Bose–Hubbard model on the Cairo pentagonal lattice at filling 1

Each site of the infinite Cairo pentagonal lattice holds any number of bosons, n = b†b. An A site (1/3 of all) has 4 AB bonds, and a B site has 2 AB bonds and 1 BB bond.
H = −Σ_AB K_ij − 3 Σ_BB K_ij + Σ u_i, with K_ij = b_i†b_j + h.c. and u = 5n(n − 1).
Bound e, the lowest energy per site at mean density ⟨n⟩ = 1.

Bounds and percentage ranges are rounded outwards (lower ends down, upper ends up). Gaps and other percentages come from the printed numbers.

Anderson's bound writes H as a sum of overlapping cluster Hamiltonians h, each at least its lowest level. A chemical potential handles the density: replacing u by v = u − 3.8n shifts e by −3.8. Each h conserves N = Σ n, so small N can be diagonalized (levels at or near the minimum are rounded down, to certified floors). For the tail of large N, h is bounded by a sum of one-site floors, since ±K_ij ≤ n_i + n_j.
An AB bond, from A to B, has h = −K₁₂ + ¼v₁ + 0.2v₂. On |0, 2⟩, |1, 1⟩, |2, 0⟩ it is [0.48, −√2, 0; −√2, −1.71, −√2; 0, −√2, 0.6]. For N = 0…4 the lowest levels are 0, −1.86, −2.88, −2.758, −1.589. For whole n the floor is 1.25n² − 3.2n ≥ 3n − 7.4 on A and n² − 2.76n ≥ 3n − 8.28 on B, so h ≥ 3N − 15.68, which is at least −0.68 from N = 5 on.
A BB bond has h = −3K₁₂ + 0.6(v₁ + v₂). On |1, 1⟩, |2, 0⟩ (symmetrized) it is [−4.56, −6; −6, 1.44]. For N = 0…4 the lowest levels are 0, −5.28, −8.2683, −8.232, −5.354. For whole n the floor is 3n² − 8.28n ≥ 8n − 21.84 on each end, so h ≥ 8N − 43.68, which is at least −3.68 from N = 5 on.
So e ≥ 3.8 + 4/3 × (−2.88) + 1/3 × (−8.2683) ≥ −2.797.

For the star of bonds around an A site, let h be 0.71u − 2.15n at the centre, plus the mean of 0.34u − 0.9n − 2.12K over its 4 AB neighbours. For N = 0…8 the lowest levels are 0, −2.619, −3.444, −4.048, −4.467, −4.6924, −4.683, −4.456, −4.025, and none is below −3.390 from there to N = 11. For whole n the floor is 3.55n² − 7.82n ≥ 0.9n − 5.17 on the centre and 0.425n² − 1.18n ≥ 0.9n − 2.46 on each of 4 tips, so h ≥ 0.9N − 15.01, which is at least −4.21 from N = 12 on.
For the star of bonds around a B site, let h be 0.58u − 1.2n at the centre, plus the mean of 0.145u + 0.205n − 0.94K over its 2 AB neighbours, plus 0.25u − 0.09n − 1.5K for its BB neighbour. For N = 0…7 the lowest levels are 0, −2.367, −3.247, −3.518, −3.5204, −3.182, −2.545, −1.609. For whole n the floor is 2.9n² − 6.54n ≥ 1.05n − 4.69 on the centre, 0.3625n² − 0.73n ≥ 1.05n − 2.11 on each of 2 tips and 1.25n² − 2.84n ≥ 1.05n − 2.78 on one tip, so h ≥ 1.05N − 11.69, which is at least −3.29 from N = 8 on.
The stars add up to H with u replaced by u − 1.74n, so e ≥ 1.74 + 1/3 × (−4.6924) + 2/3 × (−3.5204) ≥ −2.172.

Trial states bound e from above. The best Gutzwiller product of one-site states that was found has probabilities P(0), P(1), … ≈ 0.193, 0.654, 0.146, 0.007, <0.001, … with |⟨b⟩| = 0.85 on A, and 0.187, 0.622, 0.179, 0.012, <0.001, … with |⟨b⟩| = 0.90 on B. From its unrounded amplitudes, on-site energy 1.9945 and hopping −3.6312 give e ≤ −1.636. Products of clusters of 2 and 1 sites, holding all the BB bonds, give −1.778. Those of 3 sites, holding 1/4 of the AB bonds and all the BB bonds, give −1.798.

In the table, a cluster's bonds first have equal weights within a class, each with its share of its ends. Then each u, n and bond gets its own weight. The chemical potential is optimized for every entry. Sectors up to the listed N (lower for a row's smaller clusters) are certified one by one, on symmetric states, which hold the lowest level by Perron–Frobenius. A double star is a bond and every bond that touches it. An asterisk means that the tail's floor is reached, so a higher N could do better. Gaps from the reweighted bounds to −1.798 are relative to T = 3.65, the size of the hopping energy in the cluster product.
clusters | sites | N ≤ | states in the largest sector | e ≥ (equal) | e ≥ (reweighted) | gap | seconds
bonds | 2, 2 | 24 | 25 | −2.796 | −2.795 | 27% | 0.3
stars | 5, 4 | 13 | 194 | −2.211 | −2.171 | 10% | 0.7
pentagons | 5 | 13 | 1204 | −2.194 | −2.156* | 9.8% | 0.8
double stars | 7, 6 | 17 | 25038 | −2.093 | −2.048 | 6.8% | 16

Once averaged over the lattice's symmetries, a state has the same ⟨n⟩, ⟨u⟩ and ⟨K⟩ throughout each class, and reweighting exploits that. The optimum of the equally weighted double stars has these uncertified averages:
part | averages | its best share of the class's u or K
α: 1 B site of degree 3 | ⟨n⟩ = 1.01, ⟨u⟩ = 1.79 | 0.26
β: 1 A site of degree 4 | ⟨n⟩ = 0.94, ⟨u⟩ = 1.36 | 0.58
γ: 3 B sites of degree 1 | ⟨n⟩ = 1.02, ⟨u⟩ = 1.53 | 0.07
δ: 1 A site of degree 1 | ⟨n⟩ = 0.97, ⟨u⟩ = 1.02 | 0.08
ε: 1 B site of degree 1 | ⟨n⟩ = 1.03, ⟨u⟩ = 1.75 | 0.09
1 AB bond α–β | ⟨K⟩ = 1.23 | 0.24
3 AB bonds β–γ | ⟨K⟩ = 1.52 | 0.24
1 AB bond α–δ | ⟨K⟩ = 1.43 | 0.09
1 BB bond α–ε | ⟨K⟩ = 1.78 | 0.37
ζ: 2 B sites of degree 3 | ⟨n⟩ = 1.02, ⟨u⟩ = 1.91 | 0.58
η: 4 A sites of degree 1 | ⟨n⟩ = 0.99, ⟨u⟩ = 1.24 | 0.34
4 AB bonds ζ–η | ⟨K⟩ = 1.50 | 0.43
1 BB bond ζ–ζ | ⟨K⟩ = 1.74 | 0.63
After reweighting, ⟨u⟩ = 1.84 on B sites, ⟨u⟩ = 1.38 on A sites, ⟨K⟩ = 1.50 on AB bonds and ⟨K⟩ = 1.74 on BB bonds. Leaving the weights of n, of u or of the bonds unoptimized gives −2.061, −2.076 or −2.075. With all weights free, also making equivalent sites agree on every P(n) up to n = 4 is inconclusive, as that search ended with a weaker bound. Thus −2.048 ≤ e ≤ −1.798, and the Gutzwiller bound is too high by 4.4% to 12% of T.

With the hopping scaled by s, using reweighted pentagons:
s | e ≥ | Gutzwiller e ≤ | its largest |⟨b⟩|
1/4 | −0.142 (limited by the tail) | 0.000 | 0
1/2 | −0.572 (limited by the tail) | −0.141 | 0.64
3/4 | −1.273 | −0.786 | 0.83
5/4 | −3.135 | −2.582 | 0.93
3/2 | −4.168 | −3.583 | 0.95
2 | −6.319 | −5.682 | 0.98
As e is concave in s, the true hopping energy at s = 1 is at least (−6.319 + 1.798)/1 = −4.521 and at most (−1.798 + 0.572)/0.5 = −2.452.